Shifting the density of five strictly correlated dipoles on 9 sites of a square lattice

A finite lattice model has five dipoles, at most one per site. The sites are A (0,0), B (0,1), C (1,1), D (0,2), E (1,2), F (2,2), G (3,2), H (1,3), J (2,3):

  A
  B C
  D E F G
    H J

The dipolar pair energy 200/r³ is rounded to w = 200, 71, 25, 18, 9, 7, 6, 4 at squared distances r² = 1, 2, 4, 5, 8, 9, 10, 13. For 0 ≤ x ≤ 1 the mean occupations are ρ = A x, B 0.5, C 1 − x, D 0.6, E 0.85, F 0.7, G 0.3, H 0.6, J 0.45. A plan is a mixture of configurations (lists of occupied sites) with these means, and V(x) is the least mean repulsion of any plan.

The pair energies are
    B   C   D   E   F   G   H   J
A 200  71  25  18   9   4   6   4
B     200 200  71  18   6  18   9
C          71 200  71  18  25  18
D             200  25   7  71  18
E                 200  25 200  71
F                     200  71 200
G                          18  71
H                             200

Lower bounds. For a potential u on the sites, let c be the least of repulsion minus summed u over the 126 configurations. Averaging over a plan gives V(x) ≥ c + Σ u_i ρ_i(x), a line of slope u_A − u_C. Each u below is optimal at the stated x, and a configuration that attains c is in brackets.
1. At x = 0, u = (0, 325, 387, 385, 689, 507, 132, 385, 325) has c = 445 − 1664 = −1219 (ACDFH) and Σuρ = 2137.9 − 387x, so V ≥ 918.9 − 387x.
2. At x = 1, u = (9, 210, 12, 224, 392, 327, 0, 251, 196) has c = 643 − 1021 = −378 (ABDFH) and Σuρ = 1052.3 − 3x, so V ≥ 674.3 − 3x.
3. Lines 1 and 2 cross at x ≈ 0.64, where u = (0, 242, 263, 256, 643, 350, 16, 267, 212) has c = 811 − 1502 = −691 (ABEFH) and Σuρ = 1589.55 − 263x, so V ≥ 898.55 − 263x.
4. Lines 1 and 3 cross at x ≈ 0.16, where u = (0, 247, 309, 307, 689, 437, 62, 353, 293) has c = 445 − 1406 = −961 (ACDFH) and Σuρ = 1870.5 − 309x, so V ≥ 909.5 − 309x.
5. Lines 2 and 3 cross at x ≈ 0.86, where u = (0, 235, 55, 249, 435, 336, 9, 260, 205) has c = 811 − 1266 = −455 (ABEFH) and Σuρ = 1177.8 − 55x, so V ≥ 722.8 − 55x.
6. Lines 1 and 4 cross at x ≈ 0.12, where u = (0, 281, 341, 341, 689, 467, 94, 387, 325) has c = 445 − 1536 = −1091 (ACDFH) and Σuρ = 2005.3 − 341x, so V ≥ 914.3 − 341x.
7. Lines 3 and 4 cross at x ≈ 0.24, where u = (0, 242, 298, 291, 678, 420, 51, 337, 282) has c = 445 − 1346 = −901 (ACDFH) and Σuρ = 1808.3 − 298x, so V ≥ 907.3 − 298x.
8. Lines 3 and 5 cross at x ≈ 0.84, where u = (0, 235, 256, 249, 636, 343, 16, 260, 205) has c = 811 − 1474 = −663 (ABEFH) and Σuρ = 1556.65 − 256x, so V ≥ 893.65 − 256x.
9. Lines 2 and 5 cross at x ≈ 0.93, where u = (9, 244, 46, 258, 426, 327, 0, 251, 196) has c = 643 − 1089 = −446 (ABDFH) and Σuρ = 1152.6 − 37x, so V ≥ 706.6 − 37x.

Upper bounds. At both ends, and wherever the highest line changes, a plan attains it:
x = 0: 0.4 BCEFH + 0.3 CDEGJ + 0.1 BCDFH + 0.1 CDEFJ + 0.05 CDEFH + 0.05 CDFHJ costs 0.4·1074 + 0.3·699 + 0.1·770 + 0.1·1074 + 0.05·1134 + 0.05·770 = 918.9.
Lines 1 and 6, x = 4.6/46 = 0.1: 0.4 BCEFH + 0.3 CDEGJ + 0.1 ACDFH + 0.1 BDEFJ + 0.05 CDEFH + 0.05 CDFHJ costs 0.4·1074 + 0.3·699 + 0.1·445 + 0.1·1012 + 0.05·1134 + 0.05·770 = 880.2.
Lines 6 and 4, x = 4.8/32 = 0.15: 0.35 BCEFH + 0.3 CDEGJ + 0.15 ACDFH + 0.1 BDEFJ + 0.05 BEFHJ + 0.05 CDEFH costs 0.35·1074 + 0.3·699 + 0.15·445 + 0.1·1012 + 0.05·1058 + 0.05·1134 = 863.15.
Lines 4 and 7, x = 2.2/11 = 0.2: 0.35 BCEFH + 0.3 CDEGJ + 0.15 ACDFH + 0.1 BDEFJ + 0.05 ADEFH + 0.05 BEFHJ costs 0.35·1074 + 0.3·699 + 0.15·445 + 0.1·1012 + 0.05·825 + 0.05·1058 = 847.7.
Lines 7 and 3, x = 8.75/35 = 0.25: 0.35 BCEFH + 0.25 CDEGJ + 0.15 ACDFH + 0.1 BDEFJ + 0.05 ADEFH + 0.05 ADEFJ + 0.05 BEGHJ costs 0.35·1074 + 0.25·699 + 0.15·445 + 0.1·1012 + 0.05·825 + 0.05·770 + 0.05·689 = 832.8.
Lines 3 and 8, x = 4.9/7 = 0.7: 0.35 ABEFH + 0.15 ACDFH + 0.15 ADEFJ + 0.15 CDEGJ + 0.1 BDEGJ + 0.05 ADEFH + 0.05 BEGHJ costs 0.35·811 + 0.15·445 + 0.15·770 + 0.15·699 + 0.1·678 + 0.05·825 + 0.05·689 = 714.45.
Lines 8 and 5, x = 170.85/201 = 0.85: 0.35 ABEFH + 0.15 ACDFH + 0.15 ADEFJ + 0.15 ADEGJ + 0.1 BDEGJ + 0.05 ADEFH + 0.05 BEGHJ costs 0.35·811 + 0.15·445 + 0.15·770 + 0.15·443 + 0.1·678 + 0.05·825 + 0.05·689 = 676.05.
Lines 5 and 9, x = 16.2/18 = 0.9: 0.4 ABEFH + 0.25 ADEGJ + 0.1 ACDFH + 0.1 ADEFJ + 0.05 ADEFH + 0.05 BDEGJ + 0.05 BDFHJ costs 0.4·811 + 0.25·443 + 0.1·445 + 0.1·770 + 0.05·825 + 0.05·678 + 0.05·830 = 673.3.
Lines 9 and 2, x = 32.3/34 = 0.95: 0.4 ABEFH + 0.3 ADEGJ + 0.1 ADEFJ + 0.05 ABDFH + 0.05 ACDFH + 0.05 ADEFH + 0.05 BDFHJ costs 0.4·811 + 0.3·443 + 0.1·770 + 0.05·643 + 0.05·445 + 0.05·825 + 0.05·830 = 671.45.
x = 1: 0.4 ABEFH + 0.3 ADEGJ + 0.1 ABDFH + 0.1 ADEFJ + 0.05 ADEFH + 0.05 ADFHJ costs 0.4·811 + 0.3·443 + 0.1·643 + 0.1·770 + 0.05·825 + 0.05·629 = 671.3.
Mixing neighbouring plans attains it in between, so V is exact throughout. Its greatest sag below its end-to-end chord is 32.39, and relative to that the largest gap was 181% with 2 lines, 11% with 3 or 4, 3.1% with 5 to 7 and 1.8% with 8.

At a kink two potentials are optimal, so their difference stops a combination of counts n from fluctuating:
x | slope | in every optimal plan
0.1 | −387 → −341 | n(H) − 19n(G) − 20n(F) − 22n(BD) − 23n(C) = −64, and also n(BCD) = 2
0.15 | −341 → −309 | 17n(AE) + 2n(F) + n(CGJ) = 20, and also n(AE) = 1
0.2 | −309 → −298 | 11n(A) + 6n(B) − 5n(DH) − 6n(F) = −5
0.25 | −298 → −263 | n(AB) − n(FHJ) = −1
0.7 | −263 → −256 | n(AG) = 1
0.85 | −256 → −55 | 201n(CE) + 7n(FG) = 208
0.9 | −55 → −37 | n(ABD) = 2
0.95 | −37 → −3 | n(BCDE) = 2
For any bias b between −256 and −55, V(x) − bx is least at x = 0.85.